Ground-state conditions that use the Hamiltonian: one C=S bond and two lone pairs of the molecule OC(F)=S

The molecule CHFOS (SMILES OC(F)=S). It lies in the xy plane. Bond lengths in Å: C–S 1.60. We keep 8 electrons in 6 localized RHF/6-31G orbitals, and freeze the other 32. Filled in the mean field: 1 = σ(C–S), 2 = s(S), 3 = πz(C–S), 4 = p(S). Empty: 5 = πz*(C–S), 6 = σ*(C–S).

H = Σ h_pq E_pq + ½ Σ (pq|rs)(E_pq E_rs − δ_qr E_ps), where E_pq = a_p†a_q + b_p†b_q, and a and b annihilate up and down electrons. Our bounds are for this finite model, defined by these rounded integrals, with h_pq = h_qp, (pq|rs) = (qp|rs) = (rs|pq) and all others zero. All energies are in millihartree.
h11 = −3989, h22 = −3560, h33 = −3169, h44 = −3198, h55 = −2684, h66 = −2932, h12 = −252, h14 = 4, h16 = 140, h26 = 193, h35 = 179, h46 = −1
(11|11) = 692, (11|22) = 363, (11|33) = 443, (11|44) = 405, (11|55) = 468, (11|66) = 557, (22|22) = 554, (22|33) = 400, (22|44) = 455, (22|55) = 314, (22|66) = 414, (33|33) = 412, (33|44) = 380, (33|55) = 382, (33|66) = 416, (44|44) = 460, (44|55) = 318, (44|66) = 406, (55|55) = 463, (55|66) = 421, (66|66) = 510
(12|12) = 15, (13|13) = 47, (14|14) = 29, (15|15) = 31, (16|16) = 123, (23|23) = 62, (24|24) = 87, (25|25) = 34, (26|26) = 57, (34|34) = 19, (35|35) = 107, (36|36) = 23, (45|45) = 8, (46|46) = 24, (56|56) = 29
(11|12) = 19, (11|14) = −1, (11|16) = 83, (11|26) = −86, (11|35) = 62, (22|12) = −1, (22|16) = −77, (22|26) = 35, (22|35) = −101, (33|12) = 16, (33|16) = −5, (33|26) = −35, (33|35) = −17, (44|12) = 21, (44|16) = −53, (44|26) = −22, (44|35) = −58, (55|16) = 78, (55|24) = 1, (55|26) = −44, (55|35) = 80, (66|12) = 10, (66|14) = −1, (66|16) = 33, (66|26) = −45, (66|35) = 16
(12|16) = −21, (12|26) = −23, (12|35) = −10, (13|15) = 23, (13|23) = 21, (13|25) = −19, (13|36) = −6, (13|45) = −1, (13|56) = 32, (14|16) = −1, (14|24) = 26, (14|46) = −20, (15|23) = −3, (15|25) = −5, (15|34) = −1, (15|36) = 17, (15|45) = −1, (15|56) = 22, (16|26) = −16, (16|35) = 87, (23|25) = −44, (23|36) = −16, (23|56) = 9, (24|46) = −22, (25|36) = 7, (25|56) = −11, (26|35) = −22, (34|45) = −10, (45|56) = −1

We want to raise a lower bound on the energy E of the lowest singlet by using that it is an eigenstate, and not just any state. The variational 2-RDM (two-electron reduced density matrix) lower bound, or bootstrap, is a semidefinite program. Its unknowns are the one- and two-body moments (expectation values), and it minimizes ⟨H⟩ under conditions that the true state meets. The moments that it finds, the minimizer, need not be those of any state. They can be taken real, and averaged over spin rotations and the changes of orbitals' signs that leave H unchanged. They obey the sum rules ⟨N⟩ = 8, ⟨E_pq N⟩ = 8⟨E_pq⟩ and ⟨S²⟩ = 0, with ⟨b_p†a_q S₊⟩ = 0 since S₊ = Σ a_p†b_p annihilates a singlet. The usual conditions are ⟨O†O⟩ ≥ 0 for every O that removes two electrons (the P condition), adds two (Q) or moves one (G), and each splits into a singlet and a triplet block by the spin of O. We first tried the removal, attachment and spin-flip conditions below on top of P, Q and G, with thresholds just under the exact ones, but together they closed under 1% of the gap. So, to give them more to do, we start with G alone. At each step we try further conditions, going on to larger ones, up to a limit, if none gains much. We shortlist them by their results, and from that list keep the cheapest that gains at least three quarters as much as the best.

For orbital 1, say, α1 = a1†a1, β1 = b1†b1, α1′ = 1 − α1, n1 = E11, m1 = 2 − n1, S1 is its spin, and z1, s1 and d1 project on zero, single and double occupation. A configuration lists the number of electrons in each orbital. The upper bound comes from a trial state, here the lowest singlet eigenvector, at −16496.110. Its main configurations, with their weights rounded down, are 222200 94.8%, 220220 2.3%, 121211 1.1%, 221210 0.69%, 022202 0.31%, 211211 0.20%. Numbers are computed in floating point unless they are called proved. Proved bounds are rounded outwards. Unproved energies and gains can be off by 1 in their last digit, as we round them so that they add up. Working uses the printed numbers, an expectation value given without working uses the unrounded moments, and a 0 may be a small number rounded.

Erdahl's T1 condition is ⟨O†O + OO†⟩ ≥ 0 for any sum O of products of three annihilators. The three-body terms cancel.
If O takes the state into sectors whose energies are all at least E + Δ, then ⟨O†[H, O]⟩ ≥ Δ⟨O†O⟩. With O a combination of single annihilators (removal) or creators (attachment), this is a matrix condition on the two-body moments, as in the extended Koopmans theorem. For spin flips, O is a combination of the a_p†b_q, and we add the same inequality for O†, which cancels the three-body terms.

We need proved thresholds Δ. The trial state proves E ≤ −16496.109, and P, Q, G and all of T1 prove these bounds on the neighbouring sectors, all rounded outwards.
Removing an electron gives a doublet, at least −16108.056. So removal energies are at least −16108.056 − (−16496.109) ≥ 388.
Adding an electron gives a doublet, at least −16391.529. So attachment energies are at least −16391.529 − (−16496.109) ≥ 104.
Flipping a spin gives a triplet, at least −16343.944. So spin-flip energies are at least −16343.944 − (−16496.109) ≥ 152.

Step 1. G alone gives −16510.670, which leaves a gap of 14.560. We show a few of the moments, rounded, in units of 10⁻⁴. We mostly pick ones that differ a lot from the trial state's, or that a test below depends on.
moment | meaning | trial state | minimizer
m4 | holes in p(S) | 7 | 145
z1 | σ(C–S) empty | 38 | 56
m1n6 | holes in σ(C–S) times electrons in σ*(C–S) | 270 | 501
n5n6 | electrons in πz*(C–S) times electrons in σ*(C–S) | 155 | 590
E61² | a pair from σ(C–S) to σ*(C–S) | −1158 | −1974
E62² | a pair from s(S) to σ*(C–S) | −578 | −1737
E24E41 | electrons from p(S) to s(S) and from σ(C–S) to p(S) | 0 | 36
Against the trial state, the minimizer changes the terms of H that move no electrons by +18.68. Among the others, it saves most on moving a pair from σ(C–S) to σ*(C–S) (−10.04), then a pair from s(S) to σ*(C–S) (−6.60), then a pair from πz(C–S) to πz*(C–S) (−5.36).
With K = n5 + n6 electrons excited, ⟨K(K − 1)⟩/⟨K⟩ would be 1 for double excitations alone. It is 0.97 in the trial state and 1.66 in the minimizer, whose excitations come in larger bunches.

The largest Δ at which each condition holds in the trial state is 404 for removal, 108 for attachment and 159 for spin flips, and in the minimizer 409, 116 and 12. That leaves out the eigenvectors of the right-hand side's matrix with eigenvalues under 0.0001.

At each step we search separately for broken removal, attachment and spin-flip inequalities, and reserve up to two numbered tests for them in this step, and up to one in each later step, even if other kinds of test promise more. To find the other numbered tests, we scan thousands of simple inequalities at the minimizer, and pick a few that it breaks, favouring short ones with a large estimated gain.

(1) This tests the energy of flipping a spin in p(S), with O = a4†b4. We write out the commutator's largest terms, with the moments as plain numbers, and add the others last.
⟨[O†, [H, O]]⟩ = ⟨(104/3) E21m4 − (208/3) E24E41 + (80/3) E54E43 + (152/3) S3·S4 + 232 S2·S4 + (64/3) S4·S5 + (232/3) S1·S4 + …⟩ = (104/3)(0.0088) − (208/3)(0.0036) + (80/3)(0.0055) + (152/3)(−0.0026) + 232(−0.0003) + (64/3)(−0.0026) + (232/3)(0.0007) + 0.02 ≈ 0.02
⟨O†O + OO†⟩ = ⟨m4 − 2 z4⟩ = 0.0067
With Δ = 152, ⟨[O†, [H, O]]⟩ − Δ⟨O†O + OO†⟩ = 0.02 − 152(0.0067) ≈ −1, which is impossible. The trial state gives 0.

(2) X = n6 − m1, the electrons in σ(C–S) and σ*(C–S) less 2, takes integer values, so X² ≥ X.
⟨X⟩ = ⟨n6 − m1⟩ = 440 − 227 = 213
⟨X²⟩ = ⟨m1 + n6 + 2 z1 + 2 d6 − 2 m1n6⟩ = 227 + 440 + 2(56) + 2(170) − 2(501) = 117
⟨½X(X − 1)⟩ = ½(117) − ½(213) = −48, which is impossible. The trial state gives 28.6.

Braces limit O to some orbitals. Three sets in braces give the orbitals for each of O's three factors. We can ask that a few orbitals have a positive reduced density matrix, with only the electron numbers and spins that the other orbitals can complete. Its higher moments are new unknowns, shared with any other condition on those orbitals.
A condition's cost is its number of Lagrange multipliers: one for an equation or inequality, and r(r + 1)/2 for each spin block with r rows, which makes 2034 for P, Q and G. Its least eigenvalue is that of its matrix at the current minimizer, in the moments' units, with a row for each distinct product of operators. Its gain is the rise in the bound when we add it and solve again. A density matrix has a row for each allowed state. Higher moments are chosen to make the least eigenvalue as large as possible, even where kept conditions share them.
To search for good orbitals for a type of condition, we estimate the gains of many choices, solve with up to three of the most promising, and list the best. Other candidates may just take the orbitals of a numbered test. In all we solve with 15 conditions, and list 11.
condition | cost | least eigenvalue | gain
(1) alone | 1 | – | 0.172
density matrix of {1,6} | 15 | −11 | 2.118
attachment energies ≥ 104 | 21 | – | 0.000
removal energies ≥ 388 | 21 | – | 0.000
T1 on {1,2,6} | 37 | −48 | 0.514
triplet Q | 120 | −37 | 2.305
triplet P | 120 | 41 | 0.000
T1 on {1,4,6}{1,4,6}{2,4,6} | 163 | −101 | 1.382
singlet Q | 231 | −579 | 10.997
singlet P | 231 | −267 | 2.981
spin-flip energies ≥ 152 | 666 | – | 1.298
We keep singlet Q, and the gap falls to 3.563.

Step 2.
moment | meaning | trial state | minimizer
m4 | holes in p(S) | 7 | 40
z1 | σ(C–S) empty | 38 | 57
m3n5 | holes in πz(C–S) times electrons in πz*(C–S) | 1167 | 1291
n5n6 | electrons in πz*(C–S) times electrons in σ*(C–S) | 155 | 275
E61² | a pair from σ(C–S) to σ*(C–S) | −1158 | −1363
⟨K(K − 1)⟩/⟨K⟩ is 1.20, against 0.97 in the trial state.

(3) W = 3 S1·S6 − 5 S1·S5 vanishes unless σ(C–S) has an unpaired electron. If only orbital 6 has one too, W ≥ −9/4, and if only 5 has, W ≥ −5/4. If both have, W is −½ in the quartet and −3 or 4 in the doublets. So W ≥ −3 s1.
⟨3 s1 + 3 S1·S6 − 5 S1·S5⟩ = 3(104) + 3(−75) − 5(36) = −93, which is impossible. The trial state gives 32. Mixing in 93/125 ≈ 74% of the trial state would repair it, so alone it can close at most that much of the gap.

(4) This tests the amplitude for moving two electrons from πz(C–S) and πz*(C–S) to σ(C–S) and σ*(C–S) with the Q operators u = b1†b6† and v = b3†b5†.
⟨u†u⟩ = ⟨β1′β6′⟩ = ⟨½ m1 − ¼ m1n6 + ⅓ S1·S6⟩ = ½(218) − ¼(330) + ⅓(−75) = 1.5
⟨v†v⟩ = ⟨β3′β5′⟩ = ⟨½ m3 − ¼ m3n5 + ⅓ S3·S5⟩ = ½(711) − ¼(1291) + ⅓(−123) = −8.25, which is already impossible
⟨u†v⟩ = ⟨b1†b6†b5b3⟩ = ⟨⅙ E13E65 − ⅙ E63E15⟩ = ⅙(−78) − ⅙(−36) = −7
For O = u + v, ⟨O†O⟩ = 1.5 + (−8.25) + 2(−7) = −20.75, which is impossible. The trial state gives 2.4.

T2 is like T1, but for products of a creator followed by two annihilators. T2′ extends T2 by letting each of its two squares add its own single annihilators, on any of the same orbitals, to O. The stability condition is ⟨[O†, [H, O]]⟩ ≥ 0 for every combination O of the E_pq, which keeps N and S and so can't lower the energy.
We solve with 20 conditions, and list 13. From a long list like this one we also drop some at random, but never the best of all.
condition | cost | least eigenvalue | gain
(4) alone | 1 | – | 0.280
(3) alone | 1 | – | 0.171
attachment energies ≥ 104 | 21 | – | 0.000
removal energies ≥ 388 | 21 | – | 0.000
density matrix of {1,5,6} | 91 | −2.7 | 0.590
triplet Q | 120 | −13 | 0.393
triplet P | 120 | 7.2 | 0.000
T1 on {1,3,5,6} | 220 | −47 | 0.583
singlet P | 231 | −79 | 0.427
T1 on {3,5}{3,5,6}{1,2,5,6} | 328 | −37 | 0.826
T2′ on {1,3,5}†{1,3}{3,5} | 423 | −25 | 0.469
spin-flip energies ≥ 152 | 666 | – | 0.156
stability condition | 666 | – | 0.000
We keep T1 on {3,5}{3,5,6}{1,2,5,6}, and the gap falls to 2.737.

Step 3.
moment | meaning | trial state | minimizer
m4 | holes in p(S) | 7 | 51
z4 | p(S) empty | 4 | 19
m4n5 | holes in p(S) times electrons in πz*(C–S) | 2 | 94
S4·S5 | spin correlation of p(S) and πz*(C–S) | 0 | −19
E62² | a pair from s(S) to σ*(C–S) | −578 | −796
⟨K(K − 1)⟩/⟨K⟩ is 1.12, against 0.97 in the trial state.

(5) An odd number of electrons in πz*(C–S) leaves a net spin. With Y = n5 − 1 and T = 2 S4 + S5, Y + 2Tz is odd, so its square is at least 1, and averaging over rotations gives 3Y² + 4T² ≥ 3.
⟨Y²⟩ = ⟨1 − n5 + 2 d5⟩ = 10000 − 779 + 2(281) = 9783
⟨T²⟩ = ⟨3 s4 + ¾ s5 + 4 S4·S5⟩ = 3(13) + ¾(218) + 4(−19) = 126.5
⟨3Y² + 4T² − 3⟩ = 3(9783) + 4(126.5) − 30000 = −145, which is impossible. The trial state gives 0.2.

We solve with 15 conditions, and list 11.
condition | cost | least eigenvalue | gain
density matrix of {4,5} | 15 | −1.6 | 0.068
attachment energies ≥ 104 | 21 | – | 0.000
removal energies ≥ 388 | 21 | – | 0.000
(5) for every choice of orbitals | 30 | – | 0.068
density matrix of {1,5,6} | 91 | −1.6 | 0.526
triplet P | 120 | 13 | 0.000
triplet Q | 120 | −8.4 | 0.465
T1 on {1,2,4,6} | 220 | −22 | 0.424
singlet P | 231 | −41 | 0.398
T1 on {1,3,6}{2,5,6}{2,5,6} | 328 | −21 | 0.642
spin-flip energies ≥ 152 | 666 | – | 0.030
We keep the density matrix of {1,5,6}, and the gap falls to 2.211.

Step 4. The unit is now 10⁻⁵.
moment | meaning | trial state | minimizer
z4 | p(S) empty | 37 | 124
m4n5 | holes in p(S) times electrons in πz*(C–S) | 19 | 620
S4·S5 | spin correlation of p(S) and πz*(C–S) | 0 | −114
E62² | a pair from s(S) to σ*(C–S) | −5781 | −7720
E61E53 | electrons from σ(C–S) to σ*(C–S) and from πz(C–S) to πz*(C–S) | −19238 | −19850
Against the trial state, the minimizer changes the terms of H that move no electrons by +3.55. Among the others, it saves most on moving a pair from s(S) to σ*(C–S) (−1.11), then two electrons from σ(C–S) and πz(C–S) to πz*(C–S) and σ*(C–S) (−0.92), then a pair from σ(C–S) to σ*(C–S) (−0.85).

(6) The spin of p(S) can't pair fully with s(S) and πz*(C–S) at once. They have spin j ≤ 1, and its product with a spin ½ is at least −(j + 1)/2. So S4·(S2 + S5) ≥ −s4.
⟨s4 + S2·S4 + S4·S5⟩ = 45 + 7 + (−114) = −62, which is impossible. The trial state gives 0.1.

We solve with 23 conditions, and list 12.
condition | cost | least eigenvalue | gain
(6) alone | 1 | – | 0.045
attachment energies ≥ 104 | 21 | – | 0.000
removal energies ≥ 388 | 21 | – | 0.000
T1 on {1,2,6} | 37 | −40 | 0.019
density matrix of {2,4,5} | 91 | −8.1 | 0.064
triplet P | 120 | 107 | 0.000
triplet Q | 120 | −51 | 0.172
singlet P | 231 | −257 | 0.250
spin-flip energies ≥ 152 | 666 | – | 0.001
T1 on {1,3,6}{1,2,5,6}{2,3,5,6} | 796 | −209 | 0.636
T1 on {1,2,3,5,6} | 875 | −222 | 0.648
T2′ on {1,2,3,5}†{2,5,6}{2,5,6} | 1159 | −79 | 0.457
We keep T1 on {1,3,6}{1,2,5,6}{2,3,5,6}, and the gap falls to 1.575.

Step 5. The unit is now 10⁻⁴.
moment | meaning | trial state | minimizer
m4 | holes in p(S) | 7 | 36
m3n5 | holes in πz(C–S) times electrons in πz*(C–S) | 1167 | 1200
m4n5 | holes in p(S) times electrons in πz*(C–S) | 2 | 50
E51E32 | electrons from σ(C–S) to πz*(C–S) and from s(S) to πz(C–S) | −13 | −33
E61E53 | electrons from σ(C–S) to σ*(C–S) and from πz(C–S) to πz*(C–S) | −1924 | −1999

(7) This tests the amplitude for moving two electrons from πz(C–S) and πz*(C–S) to σ(C–S) and σ*(C–S) with the Q operators u = b1†b2†, v = b1†b6† and w = b3†b5†.
⟨u†u⟩ = ⟨β1′β2′⟩ = ⟨¼ m1m2 + ⅓ S1·S2⟩ = ¼(20) + ⅓(−3) = 4
⟨v†v⟩ = ⟨β1′β6′⟩ = ⟨½ m1 − ¼ m1n6 + ⅓ S1·S6⟩ = ½(212) − ¼(287) + ⅓(−80) ≈ 7.6
⟨w†w⟩ = ⟨β3′β5′⟩ = ⟨½ m3 − ¼ m3n5 + ⅓ S3·S5⟩ = ½(699) − ¼(1200) + ⅓(−138) = 3.5
⟨u†v⟩ = ⟨−b6†b2β1′⟩ = ⟨−⅙ E62m1 − ⅙ E61E12⟩ = −⅙(−13) − ⅙(−1) ≈ 2.3
⟨u†w⟩ = ⟨b3†b5†b2b1⟩ = ⟨⅙ E31E52 − ⅙ E51E32⟩ = ⅙(5) − ⅙(−33) ≈ 6.3
⟨v†w⟩ = ⟨b1†b6†b5b3⟩ = ⟨⅙ E13E65 − ⅙ E63E15⟩ = ⅙(−64) − ⅙(−19) = −7.5
For O = u − v − w, ⟨O†O⟩ = 4 + 7.6 + 3.5 − 2(2.3) − 2(6.3) + 2(−7.5) = −17.1, which is impossible. The trial state gives 1.8.

We solve with 15 conditions, and list 12.
condition | cost | least eigenvalue | gain
(7) alone | 1 | – | 0.087
removal energies ≥ 388 | 21 | – | 0.000
attachment energies ≥ 104 | 21 | – | 0.000
triplet P | 120 | 13 | 0.000
triplet Q | 120 | −7.0 | 0.206
T1 on {1,2,4,6} | 220 | −8.3 | 0.099
singlet P | 231 | −11 | 0.155
spin-flip energies ≥ 152 | 666 | – | 0.000
T1 on {1,2,3,5,6} | 875 | −0.63 | 0.012
density matrices of {1,2,3,5} and {1,3,5,6} | 1014 | −0.78 | 1.004
all of T1 | 2695 | −15 | 0.605
T2′ on {1,2,3,5,6}†{1,3}{1,3,5,6} | 2810 | −9.0 | 0.436
The last addition has cut the gain of T1 on {1,2,3,5,6} from 0.648 to 0.012. We keep the density matrices of {1,2,3,5} and {1,3,5,6}, and the gap falls to 0.571.

How much does the threshold matter? The least spin-flip energy, from the sectors' lowest eigenvalues, is 155.4. We impose the spin-flip condition with several thresholds, valid or not.
Δ | bound at the start | with our other additions
52 | −16510.554 | −16496.681
152 | −16509.372 | −16496.679
163 | −16509.042 | −16496.606
188 | −16505.482 | −16491.225
258 | over 100 above the trial state | over 100 above the trial state
From Δ = 188 on, a result lies above the trial state's −16496.110. So a threshold that is only guessed can give a false bound.

Our five additions cost 2460. Leaving out each addition in turn would lose 2.463, 0.000, 0.000, 0.107 and 1.004. So T1 on {3,5}{3,5,6}{1,2,5,6}, for one, could now be dropped. For comparison, P, Q and G leave 2.242 alone, or 0.038 with all of T2′.

For the conditions that we kept, the Lagrange multipliers write H as a constant plus terms with nonnegative expectation values (a sum-of-squares certificate, too long to print). Rounding them and the trial state, checking in exact arithmetic and rounding the result outwards proves −16496.681 ≤ E ≤ −16496.109.
Evaluating the certificate in the trial state shows where the remaining gap is, rounded so as to add up: 0.405 in G, 0.060 in singlet Q, 0.002 in the density matrix of {1,5,6}, 0.051 in T1 on {1,3,6}{1,2,5,6}{2,3,5,6} and 0.053 in the density matrices of {1,2,3,5} and {1,3,5,6}. The other condition has under 0.001.